Sums of squares for a spin-½ chain with XXZ, ZXX, YYZ and ZYY terms

Each site n ∈ ℤ has a spin ½, with Pauli matrices Xₙ, Yₙ, Zₙ, and

H = Σₙ [XₙXₙ₊₁Zₙ₊₂ + ZₙXₙ₊₁Xₙ₊₂ − 0.75 (YₙYₙ₊₁Zₙ₊₂ + ZₙYₙ₊₁Yₙ₊₂)].

Bound the ground-state energy per site, e, by writing H as a constant plus squares.

Bounds are rounded outwards (lower ones down, upper ones up). Gaps come from the printed numbers.

Term by term, e ≥ −3.5. Anticommuting terms do better, with a term shared among its translates where that helps: ((1/3)X₁X₂Z₃ + (1/3)X₂X₃Z₄ + (1/3)X₃X₄Z₅)² = 1/3, (−0.25Y₁Y₂Z₃ − 0.25Y₂Y₃Z₄ − 0.25Y₃Y₄Z₅)² = 0.1875, ((1/3)Z₁X₂X₃ + (1/3)Z₂X₃X₄ + (1/3)Z₃X₄X₅)² = 1/3 and (−0.25Z₁Y₂Y₃ − 0.25Z₂Y₃Y₄ − 0.25Z₃Y₄Y₅)² = 0.1875, so e ≥ −√(1/3) − √0.1875 − √(1/3) − √0.1875 ≥ −2.021.

A square A†A has a nonnegative mean, and a Pauli string's lies in [−1, 1]. Write ≃ for equality once summed over translates.
A = 10 − 2Y₁Y₃ − 5Z₁Y₂Y₃ + 5X₃X₄Z₅ + 4Z₃X₄X₅ − 3Z₃Y₄Y₅ has A†A = 179 + 24Z₄Z₅ − 40Y₁Y₃ + 40Y₃Y₅ − 100Z₁Y₂Y₃ + 100X₃X₄Z₅ + 80Z₃X₄X₅ − 60Z₃Y₄Y₅ ≃ 179 + 24Z₁Z₂ + 100X₁X₂Z₃ + 80Z₁X₂X₃ − 160Z₁Y₂Y₃.
B = 11 + 8Z₁X₂X₃ − 2X₃X₄Z₅ − 6Y₃Y₄Z₅ + 7Z₃X₄X₅ has B†B = 274 − 24Z₃Z₄ − 28Y₃Y₅ + 176Z₁X₂X₃ − 44X₃X₄Z₅ − 132Y₃Y₄Z₅ + 154Z₃X₄X₅ − 32Z₁X₂X₄Z₅ ≃ 274 − 24Z₁Z₂ − 28Y₁Y₃ − 44X₁X₂Z₃ − 132Y₁Y₂Z₃ + 330Z₁X₂X₃ − 32Z₁X₂X₄Z₅.
C = 6 − 2Z₂Z₃ + 2X₁X₂Z₃ − 2Y₁Y₂Z₃ + Z₁X₂X₃ + 2X₃X₄Z₅ − 2Y₃Y₄Z₅ has C†C = 57 + 8Z₁Z₂ − 24Z₂Z₃ + 8Z₃Z₄ + 4Y₁Y₃ + 24X₁X₂Z₃ − 24Y₁Y₂Z₃ + 12Z₁X₂X₃ + 4Z₁Y₂Y₃ + 24X₃X₄Z₅ − 24Y₃Y₄Z₅ + 4Z₁X₂X₄Z₅ ≃ 57 − 8Z₁Z₂ + 4Y₁Y₃ + 48X₁X₂Z₃ − 48Y₁Y₂Z₃ + 12Z₁X₂X₃ + 4Z₁Y₂Y₃ + 4Z₁X₂X₄Z₅.
The summand of H is then ≃ 0.00498 A†A + 0.0014 B†B + 0.0117 C†C − 1.94192 + 0.00768 Z₁Z₂ − 0.0076 Y₁Y₃ + 0.002 X₁X₂Z₃ − 0.0036 Y₁Y₂Z₃ − 0.0008 Z₁X₂X₃ − 0.002 Z₁X₂X₄Z₅, so e ≥ −1.9656, after subtracting the sizes of the leftover strings.

Matrix-product states of bond dimension χ give e ≤ −1.456 (χ = 2), −1.653 (χ = 4), −1.662 (χ = 8) and −1.663 (χ = 16 to 32). From its unrounded means, the best has ⟨A†A⟩ = 29.7, ⟨B†B⟩ = 51 and ⟨C†C⟩ = 5.17. With their weights these contribute 0.148 + 0.071 + 0.060 = 0.279 to its excess of about 0.303 over −1.9656, and the leftover strings the rest. The best product state found has −0.770, which puts the correlation energy at about 0.893. Gaps to −1.663 below are fractions of that.

A semidefinite program finds the best squares built from all strings, of limited length, in a window of sites, with leftover terms of H bounded by their size:

most factors | most sites spanned | window | strings | e ≥ | gap | time
1 | 1 | 4 | 13 | −3.5 | 206% | 0.01 s
1 | 1 | 12 | 37 | −3.5 | 206% | 0.01 s
2 | 2 | 4 | 40 | −2.475 | 91% | 0.01 s
2 | 2 | 10 | 112 | −2.196 | 60% | 0.05 s
2 | 3 | 6 | 100 | −2.016 | 40% | 0.05 s
3 | 3 | 4 | 112 | −2.475 | 91% | 0.05 s
3 | 3 | 6 | 208 | −1.79001 | 14% | 0.2 s
2 | 3 | 10 | 184 | −1.962 | 33% | 0.2 s
3 | 3 | 8 | 304 | −1.779 | 13% | 0.9 s
3 | 3 | 12 | 496 | −1.760 | 11% | 6 s
3 | 4 | 6 | 397 | −1.769 | 12% | 0.9 s
4 | 4 | 6 | 640 | −1.768 | 12% | 3 s

So −1.760 ≤ e ≤ −1.663. The lower bound comes from the row (3, 3, 12), by a separate certificate that is not printed.

uncertified mean | best row's optimum | trial state
XₙXₙ₊₁Zₙ₊₂ | −0.506 | −0.479
ZₙXₙ₊₁Xₙ₊₂ | −0.506 | −0.479
YₙYₙ₊₁Zₙ₊₂ | 0.499 | 0.471
ZₙYₙ₊₁Yₙ₊₂ | 0.499 | 0.471
ZₙZₙ₊₁ | 0.468 | 0.505
YₙYₙ₊₂ | 0.231 | 0.204
ZₙXₙ₊₁Xₙ₊₃Zₙ₊₄ | 0.260 | 0.204